Positive operators on three qubits: is AB + BA ≥ 0?

X, Y, Z are Pauli matrices, and a string is a product of them. Show that A and B are nonnegative, and decide whether AB + BA ≥ 0, as it would be for numbers.
  (a) A = 8 − Z₁ − 4X₁X₃ − 3Z₁Z₃; B = 6 + 3Z₁ − 2X₁X₃ − X₂Z₃
  (b) A = 6 + 4Z₁ − 3X₁X₃ − Z₁Z₃; B = 8 + 4Z₁ + 2X₁X₃ + 3X₂Z₃
  (c) A = 9 − Z₁ − 3X₁X₃ + 4Z₁Z₃; B = 5 − 2Z₁ + 3X₁X₃ − X₂Z₃
  (d) A = 6 + 4Z₁ − X₁X₃ + Z₁Z₃; B = 6 − 2Z₁ − 4X₁X₃ + X₂Z₃

Bounds are rounded outwards (lower ones down, upper ones up).

(a) A sum Σ aP of mutually anticommuting strings squares to Σ a², so it is at least −√(Σ a²). Splitting the terms into such groups,
  −Z₁ − 4X₁X₃ ≥ −√(1 + 16) = −√17
  −3Z₁Z₃ ≥ −3
and A ≥ 5 − √17 ≥ 0.87. Likewise
  3Z₁ − 2X₁X₃ ≥ −√(9 + 4) = −√13
  −X₂Z₃ ≥ −1
and B ≥ 5 − √13 ≥ 1.39. If A and B commuted, that would settle it. But AB − BA = 28iY₁X₃ − 8iX₁X₂Y₃.

Anticommuting pairs drop out of the symmetric product: AB + BA = 106 + 2Z₁X₂Z₃ + 36Z₁ − 80X₁X₃ − 18Z₃ − 12Y₁Y₃ + 6Z₁X₂ − 36Z₁Z₃ − 16X₂Z₃. The question is whether M = AB + BA = 106 + 2H is nonnegative, where H = Z₁X₂Z₃ + 18Z₁ − 40X₁X₃ − 9Z₃ − 6Y₁Y₃ + 3Z₁X₂ − 18Z₁Z₃ − 8X₂Z₃.

Take these blocks side by side (unnormalized, with Z = 1 on ↑):
  2|↑↑⟩ + 3|↓↓⟩ on sites 1 and 3, with ⟨Z₁⟩ = ⟨Z₃⟩ = −5/13, ⟨X₁X₃⟩ = 12/13, ⟨Y₁Y₃⟩ = −12/13, ⟨Z₁Z₃⟩ = 1
  |↑⟩ − |↓⟩ on site 2, with ⟨X₂⟩ = −1
A term's mean is the product of its parts' means in the blocks. This gives ⟨H⟩ = −1 + 18·(−5/13) − 40·(12/13) − 9·(−5/13) − 6·(−12/13) + 3·(−5/13)·(−1) − 18 − 8·(−1)·(−5/13) = −725/13 ≤ −55.7692. Then ⟨M⟩ = 106 + 2·(−725/13) = −72/13 ≤ −5.5384, so the inequality is false. M's least eigenvalue (uncertified) is about −5.539.

(b) Grouping the terms,
  4Z₁ − 3X₁X₃ ≥ −√(16 + 9) = −5
  −Z₁Z₃ ≥ −1
and A ≥ 0. Likewise
  4Z₁ + 2X₁X₃ ≥ −√(16 + 4) = −2√5
  3X₂Z₃ ≥ −3
and B ≥ 5 − 2√5 ≥ 0.52. But AB − BA = 40iY₁X₃ + 18iX₁X₂Y₃.

Now AB + BA = 116 + 24Z₁X₂Z₃ + 112Z₁ − 24X₁X₃ − 8Z₃ + 4Y₁Y₃ − 6Z₁X₂ − 16Z₁Z₃ + 36X₂Z₃. The question is whether M = AB + BA = 116 + 2H is nonnegative, where H = 12Z₁X₂Z₃ + 56Z₁ − 12X₁X₃ − 4Z₃ + 2Y₁Y₃ − 3Z₁X₂ − 8Z₁Z₃ + 18X₂Z₃.

Take these blocks side by side:
  |↑↑⟩ + 7|↓↓⟩ on sites 1 and 3, with ⟨Z₁⟩ = ⟨Z₃⟩ = −24/25, ⟨X₁X₃⟩ = 7/25, ⟨Y₁Y₃⟩ = −7/25, ⟨Z₁Z₃⟩ = 1
  |↑⟩ + |↓⟩ on site 2, with ⟨X₂⟩ = 1
This gives ⟨H⟩ = 12 + 56·(−24/25) − 12·(7/25) − 4·(−24/25) + 2·(−7/25) − 3·(−24/25) − 8 + 18·(−24/25) = −64.24. Then ⟨M⟩ = 116 + 2·(−64.24) = −12.48, so the inequality is false. M's least eigenvalue is about −12.894.

(c) Grouping the terms,
  −Z₁ − 3X₁X₃ ≥ −√(1 + 9) = −√10
  4Z₁Z₃ ≥ −4
and A ≥ 5 − √10 ≥ 1.83. Likewise
  −2Z₁ + 3X₁X₃ ≥ −√(4 + 9) = −√13
  −X₂Z₃ ≥ −1
and B ≥ 4 − √13 ≥ 0.39. But AB − BA = −18iY₁X₃ − 6iX₁X₂Y₃.

Now AB + BA = 76 + 2Z₁X₂Z₃ − 46Z₁ + 24X₁X₃ − 16Z₃ − 24Y₁Y₃ − 8Z₁X₂ + 40Z₁Z₃ − 18X₂Z₃. The question is whether M = AB + BA = 76 + 2H is nonnegative, where H = Z₁X₂Z₃ − 23Z₁ + 12X₁X₃ − 8Z₃ − 12Y₁Y₃ − 4Z₁X₂ + 20Z₁Z₃ − 9X₂Z₃.

Take the state:
  |↑↑↓⟩ − |↑↓↓⟩ on sites 1, 2 and 3, with ⟨Z₁⟩ = ⟨X₂Z₃⟩ = ⟨Z₁X₂Z₃⟩ = 1, ⟨Z₃⟩ = ⟨Z₁X₂⟩ = ⟨Z₁Z₃⟩ = −1, ⟨X₁X₃⟩ = ⟨Y₁Y₃⟩ = 0
This gives ⟨H⟩ = 1 − 23 − 8·(−1) − 4·(−1) + 20·(−1) − 9 = −39. Then ⟨M⟩ = 76 + 2·(−39) = −2, so the inequality is false. M's least eigenvalue is about −2.000.

(d) Grouping the terms,
  4Z₁ − X₁X₃ ≥ −√(16 + 1) = −√17
  Z₁Z₃ ≥ −1
and A ≥ 5 − √17 ≥ 0.87. Likewise
  −2Z₁ − 4X₁X₃ ≥ −√(4 + 16) = −2√5
  X₂Z₃ ≥ −1
and B ≥ 5 − 2√5 ≥ 0.52. But AB − BA = −36iY₁X₃ + 2iX₁X₂Y₃.

Now AB + BA = 64 + 8Z₁X₂Z₃ + 24Z₁ − 60X₁X₃ − 4Z₃ + 8Y₁Y₃ + 2Z₁X₂ + 12Z₁Z₃ + 12X₂Z₃. The question is whether M = AB + BA = 64 + 2H is nonnegative, where H = 4Z₁X₂Z₃ + 12Z₁ − 30X₁X₃ − 2Z₃ + 4Y₁Y₃ + Z₁X₂ + 6Z₁Z₃ + 6X₂Z₃.

Take these blocks side by side:
  2|↑↓⟩ + 3|↓↑⟩ on sites 1 and 3, with ⟨Z₁⟩ = −5/13, ⟨Z₃⟩ = 5/13, ⟨X₁X₃⟩ = ⟨Y₁Y₃⟩ = 12/13, ⟨Z₁Z₃⟩ = −1
  |↑⟩ + |↓⟩ on site 2, with ⟨X₂⟩ = 1
This gives ⟨H⟩ = 4·(−1) + 12·(−5/13) − 30·(12/13) − 2·(5/13) + 4·(12/13) − 5/13 + 6·(−1) + 6·(5/13) = −487/13 ≤ −37.4615. Then ⟨M⟩ = 64 + 2·(−487/13) = −142/13 ≤ −10.9230, so the inequality is false. M's least eigenvalue is about −11.027.